Ground-space overlaps and the gap of a 4-state chain with a matrix-product ground state

On an infinite chain with the states |0⟩, |1⟩, |2⟩, |3⟩, Ω has amplitudes ⋯A(s₁)A(s₂)⋯, where
A(0) = [[1,1], [1,−1]]
A(1) = [[2,0], [1,−1]]
A(2) = [[0,2], [−1,−2]]
A(3) = [[2,−1], [1,1]]
In H = Σhᵢ, each h projects 2 adjacent sites on the kernel of their density matrix in Ω. Bound the bulk gap Δ.

All bounds are rounded outwards (lower ones down, upper ones up). Percentages come from the printed bounds.

The entries of A(s₁)A(s₂) give the 2-site states that occur in Ω:
(1,1): 2|00⟩ + 3|01⟩ − |02⟩ + 3|03⟩ + 2|10⟩ + 4|11⟩ + 4|13⟩ + 2|20⟩ + 2|21⟩ − 2|22⟩ + 2|23⟩ + |30⟩ + 3|31⟩ + |32⟩ + 3|33⟩
(1,2): −|01⟩ + 2|10⟩ + 4|12⟩ − 2|13⟩ − 2|20⟩ − 2|21⟩ − 4|22⟩ + 2|23⟩ + 3|30⟩ + |31⟩ + 6|32⟩ − 3|33⟩
(2,1): |01⟩ + |02⟩ + |03⟩ + |11⟩ + |12⟩ + |13⟩ − 3|20⟩ − 4|21⟩ + 2|22⟩ − 4|23⟩ + 2|30⟩ + 3|31⟩ − |32⟩ + 3|33⟩
(2,2): 2|00⟩ + |01⟩ + 4|02⟩ − 2|03⟩ + 2|10⟩ + |11⟩ + 4|12⟩ − 2|13⟩ + |20⟩ + 2|21⟩ + 2|22⟩ − |23⟩ − |31⟩
They span 4 of 16 dimensions. Products of length 1 span all 2×2 matrices and 2 sites have exactly 4 zero-energy states. So on any longer stretch those differ only by their end indices, and Ω is the infinite chain's only one.

Lower bounds. Let εₘ be the least nonzero level of m consecutive terms with open ends. Terms more than 1 apart commute, so their products are ≥ 0, and ‖h‖ ≤ 1. Squaring the block and adding its translates, as Knabe did, then gives Δ ≥ (mεₘ − 1)/(m − 1), which no length below makes positive. A semidefinite program also finds a γ for which H² − γH splits into positive m-term pieces and positive distant products, so Δ ≥ γ.
m | largest matrix | εₘ ≥ | unknowns in the program | γ | seconds
2 | 64 | 0.0701 | 78 | 0.0566 | 0.05
3 | 256 | 0.0704 | 1830 | 0.06352 | 4
4 | 1024 | 0.0675 | – | not run | 1

The transfer map E(X) = ΣA(s)XA(s)ᵀ is [[9,−1,−1,6], [5,−1,−2,−6], [5,−2,−1,−6], [4,1,1,7]] on X₁₁,X₁₂,X₂₁,X₂₂. From (x − 1)(x − 13)(x² + 13) = 0 its top eigenvalue is λ = 13, with left eigenvector L = diag(1, 1) and right R = [[54,3], [3,37]]. The next in modulus is 3.61e^(±0.50πi), so the correlation length is 0.780.

Inner products of n-site ground states are entries of Eⁿ:
E²: [[95,0,0,108], [6,−6,−7,6], [6,−7,−6,6], [74,0,0,61]]
E³: [[1287,13,13,1326], [13,20,19,156], [13,19,20,156], [910,−13,−13,871]]
E⁴: [[17017,0,0,16848], [936,85,84,936], [936,84,85,936], [11544,0,0,11713]]
They fix δ = ‖G_XY G_YZ − G_XYZ‖, where G projects on the zero-energy states of adjacent stretches X, Y, Z. Following Fannes, Nachtergaele and Werner, cover the chain by blocks XY of m terms, s = |X| = |Z| sites apart. Each is at least εₘ(1 − G), and those projectors add up to an operator with gap at least 1 − 2δ. Averaging over the s placements gives Δ ≥ (s/m)εₘ(1 − 2δ):
2+1+2 sites: δ ≤ 0.929, no bound
2+2+2 sites: δ ≤ 0.0796, Δ ≥ (2/3)·0.0704·0.8408 ≥ 0.0394
3+2+3 sites: δ ≤ 0.079, Δ ≥ (3/4)·0.0675·0.842 ≥ 0.0426
Nachtergaele's martingale method instead sorts an excitation by the leftmost site Z at which it leaves the ground space. If YZ has n sites and m terms, X is infinite and δ√n < 1, then Δ ≥ εₘ(1 − δ√n)²/m:
∞+2+1 sites: δ ≤ 0.0797, δ√3 ≤ 0.139, Δ ≥ 0.0701·0.861²/2 ≥ 0.0259
∞+3+1 sites: δ ≤ 0.0717, δ√4 ≤ 0.144, Δ ≥ 0.0704·0.856²/3 ≥ 0.0171
∞+4+1 sites: δ ≤ 0.0061, δ√5 ≤ 0.014, Δ ≥ 0.0675·0.986²/4 ≥ 0.0164

One site has density matrix [[182,199,97,91], [199,301,29,227], [97,29,362,−199], [91,227,−199,338]]/1183. A single mode Σₓe^(ikx)(Oₓ − ⟨O⟩)Ω is orthogonal to Ω, so Δ is at most its energy f/S, where f and S are the Fourier sums over all x of ⟨O₀†HOₓ⟩ and of the connected Cₓ = ⟨O₀†Oₓ⟩. Cₓ and S come from unrounded values. The 9 best distinct bounds from the |s⟩⟨t|, with k the best multiple of π/2 or π/3 for each O:
O | ⟨O⟩ | C₀, C₁, C₂ | f | k | S | Δ ≤
|1⟩⟨2| | 29/1183 | 0.305, −0.0158, 0.000930 | 0.352 − 0.00849 cos k | π | 0.336 | 1.08
|1⟩⟨3| | 0.192 | 0.249, 0.0141, −0.00503 | 0.301 + 0.00210 cos k | π/3 | 0.270 | 1.12
|2⟩⟨0| | 97/1183 | 0.147, −0.0164, −0.00432 | 0.118 − 0.0132 cos k | 2π/3 | 0.170 | 0.733
|2⟩⟨1| | 29/1183 | 0.254, −0.0158, 0.000930 | 0.2130 − 0.002036 cos k | π | 0.2847 | 0.756
|2⟩⟨2| | 0.306 | 0.212, −0.0127, −0.00935 | 0.1940 − 0.009287 cos k | π/2 | 0.2326 | 0.835
|2⟩⟨3| | −0.168 | 0.257, 0.0246, 0.00541 | 0.235 + 0.0218 cos k | 0 | 0.315 | 0.816
|3⟩⟨0| | 1/13 | 25/169, 0.0126, −75/15379 | 0.165 + 0.00711 cos k | π/3 | 0.167 | 1.01
|3⟩⟨1| | 0.192 | 0.218, 0.0141, −0.00503 | 0.262 + 0.00673 cos k | π/3 | 0.239 | 1.12
|3⟩⟨2| | −0.168 | 0.278, 0.0246, 0.00541 | 0.337 + 0.0184 cos k | 0 | 0.335 | 1.07
Optimizing a plane wave of one tensor that replaces the A's on 1, 2, 3, 4 sites (12, 48, 192, 768 parameters, 4 s) gives Δ ≤ 0.06437, 0.06415, 0.06413, 0.06413 at k = π/2.

So 0.06352 ≤ Δ ≤ 0.06413, a width of 0.95% of the upper bound. Overlapping blocks reach 66% of the upper bound, and the martingale method 40%.